Is there a gap in a chain of 3 species with biased exchange?

Each site of an infinite chain has the states |0⟩, |1⟩, |2⟩, and H = Σhᵢ, where hᵢ acts on 2 consecutive sites as 2P₁ + P₂ + P₃ + P₄, with orthogonal projectors on
P₁: 2|01⟩ − 3|10⟩
P₂: |02⟩ − 3|20⟩
P₃: |12⟩ − 3|21⟩
P₄: |11⟩
Bound Δ, the infimum of the positive spectrum over all finite defects and domain walls between zero-energy states.

All bounds are rounded outwards (lower ones down, upper ones up). The percentage after “at least” comes from the printed bounds, and is rounded down.

The moves conserve the counts N(1) and N(2). Up to period 3, the repeating patterns on which no term acts are 0 and 2.

Upper bounds. H maps a finite defect in such patterns only to other shapes and positions of it, and any positive level among these is at least Δ (z is the Bloch phase per step, tried at ±1). A search of hundreds of defects for low levels gave these examples:
- …000 2 000… only hops, in steps of 1. On it 10H = 10 − 3z − 3z⁻¹. At z = 1 this is 2/5.
- …000 1 000… only hops, in steps of 1. On it 13H = 26 − 12z − 12z⁻¹. At z = 1 this is 2/13.

On 3 sites, h₁+h₂ splits the strings on which it acts into connected classes:
001 010 100: [[8,−12,0], [−12,26,−12], [0,−12,18]]/13, eigenvalues 0, 14/13, 38/13
002 020 200 (and 2 more with this spectrum): [[1,−3,0], [−3,10,−3], [0,−3,9]]/10, eigenvalues 0, 7/10, 13/10
011 101 110: [[21,−12,0], [−12,26,−12], [0,−12,31]]/13, characteristic polynomial (x − 2)(169x² − 676x + 363), eigenvalues (26 − √313)/13, 2, (26 + √313)/13
012 021 102 120 201 210: [[93,−39,−120,0,0,0], [−39,130,0,0,−39,0], [−120,0,193,−39,0,0], [0,0,−39,130,0,−39], [0,−39,0,0,197,−120], [0,0,0,−39,−120,297]]/130, characteristic polynomial x(10x − 7)(10x − 13)(100x³ − 600x² + 1091x − 564), eigenvalues 0, 7/10, 0.882, 13/10, 2.17, …
111: 2
112 121 211: [[11,−3,0], [−3,10,−3], [0,−3,19]]/10, eigenvalues 7/10, 13/10, 2

Lower bounds. Let εₘ be the least nonzero level of m consecutive terms with open ends. Terms more than 1 apart commute, so their products are ≥ 0, and ‖h‖ ≤ 2. Squaring the block and adding its translates, as Knabe did, then gives Δ ≥ (mεₘ − 2)/(m − 1), which no length below makes positive. Gosset and Mozgunov's weights j(m + 1 − j) on the terms give (28/27)(ε₆ − 3/14) at m = 6. A semidefinite program also finds a γ for which H² − γH splits into positive m-term pieces and positive distant products, so Δ ≥ γ.
m | largest matrix | εₘ ≥ | in the class of | Gosset–Mozgunov | unknowns in the program | γ | seconds
2 | 6 | 0.6390 | 011 | none | 4 | 0.153846 | 0.02
3 | 12 | 0.4702 | 0011 | none | – | not run | <0.01
4 | 30 | 0.3772 | 00011 | none | – | not run | 0.01
5 | 90 | 0.3202 | 000011 | 0.0377 | – | not run | 0.03
6 | 210 | 0.2827 | 0000011 | 0.0709 | – | not run | 0.1

A short certificate, checked exactly, is M = {h₁,h₂} + ΣᵢΣ_P aᵢ(P) g(P) Pᵢ ≥ 0, where h = Σg(P) P:
projector | g | a₁, a₂ | g − Σa
P₁ | 2 | 12/13, 12/13 | 2/13
P₂, P₃ | 1 | 1/2, 9/26 | 2/13
P₄ | 1 | 1/4, 31/52 | 2/13
The anticommutators have total weight 1 at distance 1, as in H², and farther terms commute and have products ≥ 0. So the translates of M add up to at most H² − (2/13)H, and Δ ≥ 2/13. On each class of connected states on which a term acts, M is
001 010 100: [[96,−240,144], [−240,600,−360], [144,−360,216]]/169, eigenvalues 0 (×2), 912/169
002 020 200 (and 2 more with this spectrum): [[45,−174,117], [−174,704,−546], [117,−546,585]]/1300, characteristic polynomial x(32500x² − 33350x + 2457), eigenvalues 0, 0.0799, 0.946
011 101 110: [[1619,−1584,576], [−1584,2400,−2064], [576,−2064,2905]]/676, eigenvalues 0.0126, 2.33, 7.90
012 021 102 120 201 210: eigenvalues 0, 0.0799, 0.122, 0.946, 2.50, …
111: 37/13
112 121 211: [[630,−564,117], [−564,704,−936], [117,−936,3700]]/1300, eigenvalues 0.00483, 0.798, 3.07

The certificate meets the last defect's level, so Δ = 2/13 exactly. The level ε₆ exceeds Δ by at least 83%.